The vorticity at which a superconducting ring nucleates in a non-uniform field

The linearized Ginzburg–Landau operator H = (−i∇ − A)² acts on the continuum ring 1/3 < r < 1, with ∂ψ/∂r = 0 at r = 1/3 and ∂ψ/∂r = −½ψ at r = 1. The field is B = 6 − 8r², in the hole too, plus a line of 2/3 flux quanta at the centre, so A_φ = (2/3)/r + 3r − 2r³. Which angular factor e^(imφ) has the lowest level E, and what is E?

Bounds, including those on the potential, are rounded outwards (lower ones down, upper ones up). Gaps come from the printed numbers.

The enclosed flux is Φ = 2/3 + 3r² − 2r⁴ quanta, and sector m has the potential (m − Φ)²/r². Since 79/81 ≤ Φ ≤ 43/24, any m < 0 or m > 2 has a higher potential everywhere than the nearer of those two, and can't be lowest. Put r = 1/3 + (2/3)x and call the radial function f(x). For f > 0 obeying the boundary conditions, a sector's lowest level lies within the range of Hf/f (Barta). When its numerator and denominator are expanded in x^j(1 − x)^(n − j), with n the larger degree, Hf/f is a weighted mean of the ratios of their coefficients. Numerical solutions suggest separating the sectors at 1.9.

The potential alone exceeds 2.7 for m = 0.

m = 1: Hf = [−(6561 + 26244x + 26244x²)f″ − (13122 + 26244x)f′ + (16 − 1472x + 32896x² + 45184x³ − 32192x⁴ − 54272x⁵ + 1024x⁶ + 16384x⁷ + 4096x⁸)f]/(2916 + 11664x + 11664x²), with f′(1) = −(1/3)f(1) and f′(0) = 0.
  f = 18 − 6x² + 5x³ − 2x⁴, f′ = −12x + 15x² − 8x³,
  Hf/f = (39510 + 124533x + 197601x² + 188038x³ + 27792x⁴ − 540288x⁵ + 185856x⁶ + 184608x⁷ − 69696x⁸ + 7680x⁹ + 27648x¹⁰ − 6144x¹¹ − 4096x¹²)/(26244 + 104976x + 96228x² − 27702x³ − 8748x⁴ + 17496x⁵ − 11664x⁶).
The ratios are 39510/26244 ≈ 1.51, 598653/419904 ≈ 1.43, 4175124/2983068 ≈ 1.40, 17705563/12481938 ≈ 1.42, 50717574/34384014 ≈ 1.48, 102551346/65924928 ≈ 1.56, 148514904/90495144 ≈ 1.64, 153824454/89850708 ≈ 1.71, 112518882/64175328 ≈ 1.75, 56685825/32204304 ≈ 1.76, 18816948/10786284 ≈ 1.74, 3784239/2165130 ≈ 1.75, 363042/196830 ≈ 1.84, all below 1.9.

m = 2: Hf = [−(6561 + 26244x + 26244x²)f″ − (13122 + 26244x)f′ + (27556 − 61088x − 5984x² + 86656x³ − 11456x⁴ − 54272x⁵ + 1024x⁶ + 16384x⁷ + 4096x⁸)f]/(2916 + 11664x + 11664x²).
  f = 3 + 4x² − 11x³ + 14x⁴ − 11x⁵ + 5x⁶ − x⁷, f′ = 8x − 33x² + 56x³ − 55x⁴ + 30x⁵ − 7x⁶,
  Hf/f = (15090 − 32583x + 367625x² − 694874x³ + 316016x⁴ + 1126843x⁵ − 1899907x⁶ + 1095024x⁷ − 234528x⁸ − 70128x⁹ + 151776x¹⁰ − 43424x¹¹ − 31744x¹² + 17920x¹³ + 2048x¹⁴ − 2048x¹⁵)/(4374 + 17496x + 23328x² + 7290x³ − 20412x⁴ + 1458x⁵ + 24786x⁶ − 36450x⁷ + 23328x⁸ − 5832x⁹).
The ratios are 15090/4374 ≈ 3.45, 193767/83106 ≈ 2.33, 1495913/727542 ≈ 2.06, 7985148/3892860 ≈ 2.05, 29389916/14225706 ≈ 2.07, 76581772/37578492 ≈ 2.04, 147023282/74118888 ≈ 1.98, 215274582/111203118 ≈ 1.94, 245419038/128060514 ≈ 1.92, 218452707/113293890 ≈ 1.93, 149580081/76432734 ≈ 1.96, 76512276/38642832 ≈ 1.98, 28068444/14181966 ≈ 1.98, 6988194/3569184 ≈ 1.96, 1081836/551124 ≈ 1.96, 83106/39366 ≈ 2.11, all above 1.9.

So the ground state has m = 1. Polynomials fitted to flatten Hf/f about the numerical energies, checked exactly, for it and for m = 2, which lies about 0.387 higher:
degree | E ≥ | E ≤ | m = 2 level ≥ | ≤ | E's gap/splitting | seconds
3 | 1.07 | 1.97 | 0.1 | 6.7 | 2.3 | 0.01
4 | 1.59 | 1.71 | 0.6 | 3.8 | 0.31 | 0.02
6 | 1.6474 | 1.6505 | 1.83 | 2.27 | 0.0080 | 0.02
8 | 1.64839 | 1.64930 | 2.008 | 2.066 | 0.0024 | 0.02
11 | 1.648809 | 1.648847 | 2.0350 | 2.0372 | 9.8e-5 | 0.03
15 | 1.64882781 | 1.64882815 | 2.036064 | 2.036086 | 8.8e-7 | 0.05

The candidate sectors' lowest levels are about 6.335 (m = 0), 1.649 (m = 1) and 2.036 (m = 2).

The lowest sector as B is scaled, with the flux line fixed:
factor | m | lower | upper
0.3 | 1 | 1.0673 | 1.0674
0.55 | 1 | 1.0917 | 1.0918
0.85 | 1 | 1.3899 | 1.3900
1 | 1 | 1.6488 | 1.6489
1.1 | 1 | 1.8620 | 1.8621